Quantum Max Cut on a graph with 12 vertices and 22 edges

On 12 qubits, hᵢⱼ = (1 − SWAPᵢⱼ)/2 projects on a singlet. Bound the top eigenvalue λ of Σ hᵢⱼ over the 22 edges 1–2, 1–6, 1–7, 2–3, 2–4, 3–4, 3–5, 4–5, 4–8, 5–6, 5–8, 5–9, 6–7, 6–11, 7–8, 7–11, 7–12, 8–9, 9–10, 10–11, 10–12, 11–12.

Bounds are rounded outwards (lower ones down, upper ones up). Percentages come from the printed bounds, and the share of λ that the matching achieves is rounded down.

Any state's score bounds λ from below. A maximum cut, {1,3,4,6,8,9,11,12} | {2,5,7,10}, misses 1–6, 3–4, 4–8, 6–11, 8–9, 11–12, and scores 16/2 as a product state. Singlets on the matching 1–2, 3–5, 4–8, 6–11, 7–12, 9–10 leave 1/4 on the other edges, and score 6 + 16/4 = 10.

From above, a star of d edges has Σh ≤ (d+1)/2, so the positive parts of 2⟨h⟩ − 1 form a fractional matching. Its dual, yᵢ + yⱼ ≥ 1 with y = 1/2 on every vertex, gives λ ≤ (22 + 6)/2 = 14.

Squares of Hermitian operators are nonnegative, and expand by h² = h and {hᵢⱼ, hᵢₖ} = (hᵢⱼ + hᵢₖ − hⱼₖ)/2. Images are under (1 9)(2 10)(3 12)(4 11)(5 7)(6 8).
  (8 − 5h₁,₂ − 4(h₁,₆ + h₁,₇))² = 64 − 35h₁,₂ − 30(h₁,₆ + h₁,₇) − 10(h₂,₆ + h₂,₇) − 8h₆,₇, weight 4, 2 images
  (2 − (h₁,₂ + h₂,₃ + h₂,₄))² = 4 − 2(h₁,₂ + h₂,₃ + h₂,₄) − 0.5(h₁,₃ + h₁,₄ + h₃,₄), weight 90, 2 images
  (3 − (h₁,₆ + h₅,₆ + h₆,₇) − 2h₆,₁₁)² = 9 − 3(h₁,₆ + h₅,₆ + h₆,₇) − 5h₆,₁₁ − 0.5(h₁,₅ + h₁,₇ + h₅,₇) − (h₁,₁₁ + h₅,₁₁ + h₇,₁₁), weight 61, 2 images
  (6 − 2(h₁,₇ + h₇,₈ + h₇,₁₁) − h₆,₇ − 3h₇,₁₂)² = 36 − 12(h₁,₇ + h₇,₈ + h₇,₁₁) − 6.5h₆,₇ − 16.5h₇,₁₂ − (h₁,₆ + h₆,₈ + h₆,₁₁) − 2(h₁,₈ + h₁,₁₁ + h₈,₁₁) − 3(h₁,₁₂ + h₈,₁₂ + h₁₁,₁₂) − 1.5h₆,₁₂, weight 5, 2 images
  (8 − 3(h₁,₇ + h₇,₁₁) − 2(h₆,₇ + h₇,₈) − 4h₇,₁₂)² = 64 − 22.5(h₁,₇ + h₇,₁₁) − 16(h₆,₇ + h₇,₈) − 28h₇,₁₂ − 3(h₁,₆ + h₁,₈ + h₆,₁₁ + h₈,₁₁) − 4.5h₁,₁₁ − 6(h₁,₁₂ + h₁₁,₁₂) − 2h₆,₈ − 4(h₆,₁₂ + h₈,₁₂), weight 5, 2 images
  (3 − 2(h₂,₃ + h₂,₄ + h₃,₄))² = 9 − 6(h₂,₃ + h₂,₄ + h₃,₄), weight 24, 2 images
  (3 − 2(h₃,₄ + h₃,₅ + h₄,₅))² = 9 − 6(h₃,₄ + h₃,₅ + h₄,₅), weight 15, 2 images
The weighted sum is ≥ 0, with constant 2×4×64 + 2×90×4 + 2×61×9 + 2×5×36 + 2×5×64 + 2×24×9 + 2×15×9 = 4032. Dropping non-edges, each coefficient of −h should reach 324:
  1–2, 9–10: 4×35 + 90×2 = 320, short by 4 each
  1–6, 8–9: 4×30 + 61×3 + 5×1 + 5×3 = 323, short by 1 each
  1–7, 5–9: 4×30 + 61×0.5 + 5×12 + 5×22.5 = 323, short by 1 each
  2–3, 10–12: 90×2 + 24×6 = 324
  2–4, 10–11: 90×2 + 24×6 = 324
  3–4, 11–12: 90×0.5 + 5×3 + 5×6 + 24×6 + 15×6 = 324
  3–5, 7–12: 5×16.5 + 5×28 + 15×6 = 312.5, short by 11.5 each
  4–5, 7–11: 61×1 + 5×12 + 5×22.5 + 15×6 = 323.5, short by 0.5 each
  4–8, 6–11: 61×5 + 5×1 + 5×3 = 325
  5–6, 7–8: 61×3 + 5×12 + 5×16 = 323, short by 1 each
  5–8, 6–7: 4×8 + 61×3 + 5×6.5 + 5×16 = 327.5
Since h ≤ 1, λ ≤ (4032 + 38)/324 < 12.5618.

Diagonalization certifies 11.2434 ≤ λ ≤ 11.2435. Measured from the lower end, the stars are 25% off and these squares 12%. At level k of a hierarchy, a semidefinite program finds the best sum of squares of degree-k polynomials in Paulis or swaps:
  Pauli level 1 (36 moments): λ ≤ 14.9708, 33% off
  swap level 1 (801 moments, 0.2 s): λ ≤ 11.6773, 3.9% off
  Pauli level 2 (801 moments, 0.5 s): λ ≤ 11.3867, 1.3% off

Uncertified ⟨h⟩ at swap level 1 (in brackets, the top eigenstate), for one edge of each symmetry class: 0.73 (0.64) on 1–2, 0.55 (0.53) on 1–6, 0.54 (0.56) on 1–7, 0.55 (0.63) on 2–3, 0.48 (0.40) on 2–4, 0.44 (0.36) on 3–4, 0.69 (0.67) on 3–5, 0.31 (0.36) on 4–5, 0.74 (0.79) on 4–8, 0.52 (0.42) on 5–6, 0.30 (0.28) on 5–8. The relaxation puts 17.530 on the 55 pairs within {1…11}, where a total spin ≥ 1/2 allows (11 − 1)(11 + 3)/8 = 17.5. That constraint with its symmetry images gives 11.6743, closing 1% of the gap.

Total spin 6 scores 0. For each lower total spin S, the top eigenvalue, and its bound from swap level 1 with ⟨hS²⟩ = S(S+1)⟨h⟩ imposed:
  S = 5, irrep [11,1], dimension 12 − 1 = 11: x/2 ≈ 3.388, where x⁴ − 19x³ + 130x² − 376x + 382 = 0; bound 3.443
  S = 4, irrep [10,2], dimension 66 − 12 = 54: 6.290; bound 6.444
  S = 3, irrep [9,3], dimension 220 − 66 = 154: 8.312; bound 8.705
  S = 2, irrep [8,4], dimension 495 − 220 = 275: 10.027; bound 10.351
  S = 1, irrep [7,5], dimension 792 − 495 = 297: 10.820; bound 11.344
  S = 0, irrep [6,6], dimension 924 − 792 = 132: 11.243; bound 11.660
Only S = 0 and 1 have bounds reaching λ.

By the printed squares alone, the matching achieves 10/12.5618 ≥ 79.6% of λ.